Moment bounds for a dimer of e_g ions with four electrons

The cluster has four orbitals and four electrons, with model parameters in eV:
- ion A: orbitals z² and x²−y² at ε = 0; U = 2.5, J = 0.5
- ion B: orbitals z² and x²−y² at ε = −2; U = 2.5, J = 0.5
Each atom has Σ εᵢnᵢ + U Σ nᵢ↑nᵢ↓, plus Kanamori's (U − 5J/2)nᵢnⱼ − 2J Sᵢ·Sⱼ + J(c†ᵢ↑c†ᵢ↓cⱼ↓cⱼ↑ + h.c.) for each pair of its orbitals. The hopping −t Σσ (c†ᵢσ cⱼσ + h.c.) has t = 0.8 for A(z²)–B(z²); t = 0.2 for A(x²−y²)–B(x²−y²).

E(S) is this finite model's lowest energy with total spin S, measured from −2 eV, the rounded minimum without hopping. Do high-degree operators on single atoms or bilinears between atoms give the better lower bound?

Bounds are rounded outwards (lower ones down, upper ones up, after a tiny safety margin that can shift even round values). Gaps and percentages come from the printed numbers, and those marked ≤ are rounded up.

Writing n(s) for n electrons with spin s, the interacting atoms have these lowest energies at and near their fillings:
- A: 1(1/2) at 0; 2(0) at 2; 2(1) at 1; 3(1/2) at 5
- B: 1(1/2) at −2; 2(0) at −2; 2(1) at −3; 3(1/2) at −1

Without hopping, a lowest state has 2(1) on A and 2(1) on B, at 1 − 3. With it, numerical eigenvectors give E(0) ≤ −0.85751, E(1) ≤ −0.69822 and E(2) ≤ 0.0001. For certified lower bounds we minimize ⟨H⟩ over symmetric moments that make ⟨X†Y⟩ positive semidefinite for X and Y in one list for the whole cluster, in a state annihilated by Σnᵢ − 4, by the total Sᶻ − S and S⁺, and by operators that lead to an impossible sector. The list always has 1, c, c† and the bilinears within each atom.

One route adds the bilinears between atoms, which gives the D, Q and G conditions. The other makes each interacting atom's density matrix positive, and adds the spin-½ parts of its cubic operators c†cc and quintic ones c†c†ccc, with adjoints, in which just one orbital, a hopping one, appears an odd number of times. For example, with A's orbitals numbered in order, the commutator of c₁↑ with that atom's energy is 2.5n₁↓c₁↑ + n₂↑c₁↑ + 1.5n₂↓c₁↑ − 0.5S⁻₂c₁↓ + 0.5c†₁↓c₂↓c₂↑. Spin dressing adds Sᶻc↑ + S⁻c↓, with an ion's spin and another atom's hopping electron.

constraints | moments for each S | seconds | E(0) ≥ | E(1) ≥ | gap/|E(0)|
atomic density matrices | 40, 80 | 0.1 | −2.001 | −1.282 | 133%
those + cubic | 88, 176 | 0.2 | −0.8854 | −0.7074 | 3.3%
those + cubic + quintic | 200, 400 | 0.4 | −0.85766 | −0.7041 | 0.017%
DQG | 50, 110 | 0.2 | −0.9046 | −0.69823 | 5.5%
DQG + atomic density matrices | 56, 120 | 0.2 | −0.9046 | −0.69823 | 5.5%
both routes | 200, 408 | 0.5 | −0.85766 | −0.69823 | 0.017%
both + spin dressing | 218, 456 | 0.7 | −0.85764 | −0.69823 | 0.015%

For the singlet, which hopping takes down to −0.858 eV, the atomic route ends within 0.15 meV, while DQG leaves 47.09 meV. The trial states put the triplet 159.29 meV above the singlet, and the table proves at least 159.28 meV. These are some uncertified optimal moments for S = 0, each rounded on its own, where a hop is Σσ (c†c + h.c.).

mean of | first row | with cubic | DQG | last row | trial state, symmetrized
electrons in A(z²) | 1.000 | 0.783 | 0.784 | 0.781 | 0.781
electrons in A(x²−y²) | 1.000 | 0.933 | 0.933 | 0.948 | 0.948
electrons in B(z²) | 1.000 | 1.217 | 1.216 | 1.219 | 1.219
electrons in B(x²−y²) | 1.000 | 1.067 | 1.067 | 1.052 | 1.052
spin squared on A | 2.000 | 1.522 | 1.524 | 1.541 | 1.541
spin squared on B | 2.000 | 1.522 | 1.524 | 1.541 | 1.541
hop A(z²)–B(z²) | 2.000 | 1.492 | 1.483 | 1.502 | 1.502
hop A(x²−y²)–B(x²−y²) | 2.000 | 0.922 | 0.838 | 0.792 | 0.791
spin product of A and B | −2.000 | −1.522 | −1.524 | −1.541 | −1.541

Scaling every hopping changes the comparison as follows.

S | factor | E(S) ≤ | with cubic | gap | DQG | gap
0 | 0.25 | −0.0733 | −0.0767 | 4.6% | −0.0976 | 33%
0 | 0.5 | −0.2665 | −0.2788 | 4.6% | −0.3068 | 15%
0 | 2 | −2.4126 | −2.4395 | 1.1% | −2.4445 | 1.3%
0 | 4 | −6.0229 | −6.0344 | 0.19% | −6.0389 | 0.27%
1 | 0.25 | −0.050718 | −0.05160 | 1.7% | −0.050719 | ≤0.01%
1 | 0.5 | −0.19783 | −0.2021 | 2.2% | −0.19784 | ≤0.01%
1 | 2 | −2.02600 | −2.0369 | 0.54% | −2.02601 | ≤0.01%
1 | 4 | −5.00549 | −5.0144 | 0.18% | −5.00550 | ≤0.01%